Klein–Gordon levels of a spinless particle in the cut-off Coulomb potential, from both sides

In the continuum in three dimensions (ħ = c = 1, unit mass), (E − V)²ψ = (1 − ∇²)ψ with V = −1.2/(r + 1). Bound the lowest positive E for ℓ = 0, ℓ = 1 and ℓ = 2. Errors are relative to the binding energy 1 − E.

Bounds are rounded outwards (lower ones down, upper ones up). Errors come from the printed numbers.

In each sector, and for any φ(r), completing a square gives 1 − ∇² ≥ M = 1 + φ′ + (2ℓ + 2)φ/r − φ². A solution needs (E − V)² ≥ M somewhere, and V ≤ 0, so E ≥ inf L with L = V + √M. From above, a trial energy E < 1 is at or above the level once ⟨(E − V)²⟩ ≥ 1 + ⟨p²⟩ in some state, so any reduced radial function u gives E ≤ ⟨V⟩ + √(1 + ⟨p²⟩ − ⟨V²⟩ + ⟨V⟩²). From a simple start, and with coefficients from convex optimization, each step adds the term that does best and can be rounded and proved in interval arithmetic, with near ties going to the shorter formula. A few of the others, picked by rank, are compared with it, using unrounded and uncertified optima. The tables give L at a few radii, the lower bound's error, and the time to round and prove it. Errors are measured from the middle of a validated node count's interval.

Take ℓ = 0.
1. With φ = 0.6, M = 1.2/r + 0.64 and L ≥ 0.713, tightest at r ≈ 2.0.
2. Adding e^(−r) removes 87% of the error. That gain would be 99% as large with r/√(4 + r²) and 46% with r/(100 + r²). With φ = 0.57 − 0.44e^(−r), M = 1.14/r + 0.6751 − 0.88e^(−r)/r + 0.9416e^(−r) − 0.1936e^(−2r) and L ≥ 0.7423, tightest at r ≈ 0.64 and 2.8.
3. Adding 1/(1 + r) removes 56% of the error. That gain would be 87% as large with r e^(−0.5r) and 27% with e^(−5r). With φ = 0.66 − 0.16e^(−r) − 0.375/(1 + r), M = 1.32/r + 0.5644 − 0.75/(r(1 + r)) + 0.495/(1 + r) + 0.234375/(1 + r)² − 0.32e^(−r)/r + 0.3712e^(−r) − 0.12e^(−r)/(1 + r) − 0.0256e^(−2r) and L ≥ 0.7447, tightest at r ≈ 0.90 and 3.5.
4. Adding 1/(2 + r) removes 97% of the error. That gain would be 93% as large with r/(5 + r) and 30% with e^(−5r). With φ = 0.6577 + 0.046e^(−r) − 1.147/(1 + r) + 0.9074/(2 + r), φ′ + 2φ/r = 1.3154/r + 0.046(2/r − 1)e^(−r) − 1.147(2 + r)/(r(1 + r)²) + 0.9074(4 + r)/(r(2 + r)²) and L ≥ 0.746487, tightest at r ≈ 1.9 and 4.8.
A node count gives 0.7465501 < E < 0.7465502.
step | L(0.4) | L(1.2) | L(2.3) | L(4) | L(7) | error | time
1 | 1.051 | 0.735 | 0.714 | 0.730 | 0.751 | 13% | 10 ms
2 | 0.7536 | 0.7469 | 0.7431 | 0.7465 | 0.7658 | 1.7% | 60 ms
3 | 0.7682 | 0.7455 | 0.7456 | 0.7450 | 0.7474 | 0.73% | 0.1 s
4 | 0.746703 | 0.746558 | 0.746498 | 0.746501 | 0.746654 | 0.025% | 0.3 s
u = r e^(−0.52r) has ⟨p²⟩ = 0.2704, ⟨V⟩ ≈ −0.36694 and ⟨V²⟩ ≈ 0.15900, so the root is about 1.11626 and E ≤ 0.7494 (1.1%). u = r e^(−0.603√(r² + 1.44)) has ⟨p²⟩ ≈ 0.2723270, ⟨V⟩ ≈ −0.3719229 and ⟨V²⟩ ≈ 0.1595061, so the root is about 1.1185471 and E ≤ 0.746625 (0.030%). The Schrödinger level, near 0.7628 with its rest mass, is too high by about 6.4%.

Take ℓ = 1. As V ≥ −1.2/r, N = ½ + √(2.25 − 1.44) ≈ 1.40000 gives E ≥ N/√(N² + 1.44) ≥ 0.759 (102%).
1. With φ = 0.44, M = 1.76/r + 0.8064 and L ≥ 0.8761, tightest at r ≈ 4.5.
2. Adding r/(0.25 + r²) removes 93% of the error. That gain would be 92% as large with e^(−0.5r). With φ = 0.47 − 0.22r/(0.25 + r²), M = 1.88/r + 0.7791 − 1.1/(0.25 + r²) + 0.2068r/(0.25 + r²) + 0.3916r²/(0.25 + r²)² and L ≥ 0.88066, tightest at r ≈ 4.8.
3. Adding r/√(25 + r²) removes 88% of the error. That gain would be 97% as large with r e^(−2r). With φ = 0.453 − 0.202r/(0.25 + r²) + 0.01834r/√(25 + r²), φ′ + 4φ/r = 1.812/r − 0.808(5 + 12r²)/(1 + 4r²)² + 0.01834(125 + 4r²)/(25 + r²)^(3/2) and L ≥ 0.880943, tightest at r ≈ 3.5 and 7.7.
A node count gives 0.88098310 < E < 0.88098311.
step | L(1) | L(3.2) | L(5.3) | L(8.1) | L(10) | error | time
1 | 1.0020 | 0.8789 | 0.8765 | 0.8799 | 0.8821 | 4.1% | 20 ms
2 | 0.88161 | 0.88102 | 0.88068 | 0.88098 | 0.88119 | 0.27% | 80 ms
3 | 0.881007 | 0.880947 | 0.880955 | 0.880946 | 0.880962 | 0.034% | 0.2 s
u = r² e^(−0.42r) has ⟨p²⟩ = 0.1764, ⟨V⟩ ≈ −0.200185 and ⟨V²⟩ ≈ 0.046927, so the root is about 1.081456 and E ≤ 0.88128 (0.25%). u = r^2.2 e^(−0.466r) has ⟨p²⟩ ≈ 0.17999561, ⟨V⟩ ≈ −0.20235941 and ⟨V²⟩ ≈ 0.04730356, so the root is about 1.08334730 and E ≤ 0.8809879 (0.0040%).

Take ℓ = 2. As V ≥ −1.2/r, N = ½ + √(6.25 − 1.44) ≈ 2.69317 gives E ≥ N/√(N² + 1.44) ≥ 0.9134 (33%).
1. With φ = 0.34, M = 2.04/r + 0.8844 and L ≥ 0.934, tightest at r ≈ 8.6.
2. Adding r/(0.25 + r²) removes 96% of the error. That gain would be 96% as large with r/(0.5 + r). With φ = 0.3541 − 0.1665r/(0.25 + r²), M = 2.1246/r + 0.87461319 − 1.1655/(0.25 + r²) + 0.1179153r/(0.25 + r²) + 0.30527775r²/(0.25 + r²)² and L ≥ 0.935055, tightest at r ≈ 9.0.
3. Adding r e^(−0.5r) removes 67% of the error. That gain would be 96% as large with e^(−2r). With φ = 0.35373 − 0.163r/(0.25 + r²) − 0.0028r e^(−0.5r), φ′ + 6φ/r = 2.12238/r − 0.652(7 + 20r²)/(1 + 4r²)² + 0.0014(r − 14)e^(−0.5r) and L ≥ 0.935084, tightest at r ≈ 10.
A node count gives 0.935098104 < E < 0.935098105.
step | L(3) | L(6.4) | L(9.7) | L(14) | L(20) | error | time
1 | 0.9508 | 0.9347 | 0.9341 | 0.9349 | 0.9360 | 1.7% | 20 ms
2 | 0.935786 | 0.935096 | 0.935057 | 0.935085 | 0.935120 | 0.066% | 0.1 s
3 | 0.935139 | 0.935101 | 0.935085 | 0.935103 | 0.935155 | 0.022% | 0.2 s
u = r³ e^(−0.34r) has ⟨p²⟩ = 0.1156, ⟨V⟩ ≈ −0.1200990 and ⟨V²⟩ ≈ 0.0164861, so the root is about 1.0552429 and E ≤ 0.935144 (0.071%). u = r^3.17 e^(−0.354r) has ⟨p²⟩ ≈ 0.1123030589, ⟨V⟩ ≈ −0.1186545755 and ⟨V²⟩ ≈ 0.0159870626, so the root is about 1.0537527720 and E ≤ 0.935098197 (0.00014%).

Without the node counts, the best bounds above put the steps from one of these levels to the next between 0.13431 and 0.13451, and between 0.054096 and 0.054156.